The head of the 2 ← 0 band of ²⁰³Tl¹²⁷I

For the ¹Σ⁺ state of ²⁰³Tl¹²⁷I, let ρ = r/(2.861 Å) > 0 be the scaled bond length and z = 1 − 1/ρ. At rotational quantum number J, in cm⁻¹,

H_J = 0.02638(−d²/dρ² + J(J + 1)/ρ²) + V, V = 205100z² − 262000z³ − 196000z⁴ − 1057000z⁵ + 20000000z⁶.

The constant B = 0.02638 belongs to the reduced mass 78.084 u. V was fitted to CCSD(T)/def2-TZVPP energies from 2.63 to 3.24 Å (rms error 0.7 cm⁻¹ about its unrounded minimum) and made to keep a single well outside that range; the rounded numbers define H_J.

Its eigenvalues are E(v, J), v = 0, 1, …. The R branch has lines R(J) = E(2, J + 1) − E(0, J). Find a J at which they stop rising and turn back, and prove it. All claims are about this model, not about experiment.

Bounds, including derived ones, are rounded outwards (lower ones down, upper ones up). Widths come from the rounded bounds, not all of which are printed.

An uncertified grid solution has rotational constants B₀ = 0.0263476 and B₂ = 0.0262171. With m = J + 1 the lines are then near 292.46 + 0.0525647m − 0.0001305m², highest at J ≈ 200.4. The centrifugal term −4Dm³, with D = 0.02638²/205100 = 3.39×10⁻⁹, moves this to 194.4, and the grid's own lines peak at J = 193. A proof needs opposite signs for

R(193) − R(192) = E(2, 194) − E(2, 193) − E(0, 193) + E(0, 192),
R(194) − R(193) = E(2, 195) − E(2, 194) − E(0, 194) + E(0, 193).

Upper bounds alone decide neither. Sharp lower bounds up to v = 2 need a rough one on v = 3. Sturm's theorem gives V ≥ 166000z² on z < 1. This Kratzer potential has the exact levels 166000·(1 − g/n²), with g = 166000/0.02638 = 6292645.94 and n = v + ½ + √(g + (J + ½)²). Hence E(3, 192) ≥ 1430 (n = 2519.389941), E(3, 193) ≥ 1440 (n = 2519.466652), E(3, 194) ≥ 1450.1 (n = 2519.543758) and E(3, 195) ≥ 1460.2 (n = 2519.621260).

At J = 194, the 3 functions ρ^(2759.4 + k) exp(−2740ρ), k = 0, 1, 2, have Ritz values θ = 1065.3457, 1209.4132, 1352.9011, rounded up. The residuals (H − θᵢ)φᵢ of the Ritz vectors have the Gram matrix

G ≈ [2.4715, −0.40795, 0.15499; −0.40795, 9.9524, −1.4735; 0.15499, −1.4735, 24.662].

The distances to 1450.1 are d = 384.75, 240.69, 97.199. Lehmann's lower bounds are the eigenvalues of the matrix form of Temple's formula,

θᵢδᵢⱼ − Gᵢⱼ/√(dᵢdⱼ) ≈ [1065.3392, 0.0013, −0.0008; 0.0013, 1209.3718, 0.0096; −0.0008, 0.0096, 1352.6473],

namely E(0, 194) ≥ 1065.3392, E(1, 194) ≥ 1209.3718 and E(2, 194) ≥ 1352.6473.

The table's first two rows take their upper bounds from ρ^2759.4 to ρ^2761.4, times exp(−2740ρ), and each later row adds one power at either end. Widths of enclosures are relative to 2B = 0.05276, the spacing of lines near the band's origin. Bounds that are not printed are kept to 7 decimals. Lehmann's times leave out optimizing the Kratzer potential and the exponents.

lower bounds | width of E(0, 194) | width of E(2, 194) | R(193) − R(192) | R(194) − R(193) | time
Kratzer | 14800% | 63500% | [−42, 42] | [−42, 42] | 200 ms
Lehmann, 3 functions | 12% | 481% | [−0.27, 0.27] | [−0.27, 0.27] | 30 ms
Lehmann, 5 functions | 0.0030% | 477% | [−0.26, 0.26] | [−0.26, 0.26] | 20 ms
Lehmann, 7 functions | 0.00019% | 0.28% | [−0.00003, 0.00028] | [−0.00031, −0.00001] | 30 ms
Lehmann, 9 functions | 0.00019% | 0.0036% | [0.0001241, 0.0001278] | [−0.0001598, −0.0001556] | 40 ms
Lehmann, 11 functions | 0.00019% | 0.00019% | [0.0001258, 0.0001263] | [−0.0001578, −0.0001574] | 50 ms

Both signs are first decided with 9 functions. The last row gives

J | E(0, J) | E(2, J + 1) | R(J)
192 | [1045.1442629, 1045.1442630] | [1342.7712935, 1342.7712937] | [297.6270305, 297.6270308]
193 | [1055.2165345, 1055.2165346] | [1352.8436912, 1352.8436913] | [297.6271566, 297.6271568]
194 | [1065.3399693, 1065.3399694] | [1362.9669684, 1362.9669685] | [297.6269990, 297.6269992]

So the R branch of ²⁰³Tl¹²⁷I turns back at J = 193, about 5.17 cm⁻¹ above the band's origin. The rigid estimate 200.4 is 7 lines too late, and the corrected one, 194.4, is 1 line too late.

Gaps and ratios use the printed bounds unless stated. Intermediate decimals and uncertified values are each rounded from full precision, but the formula for the lines and both estimates of J use the printed constants.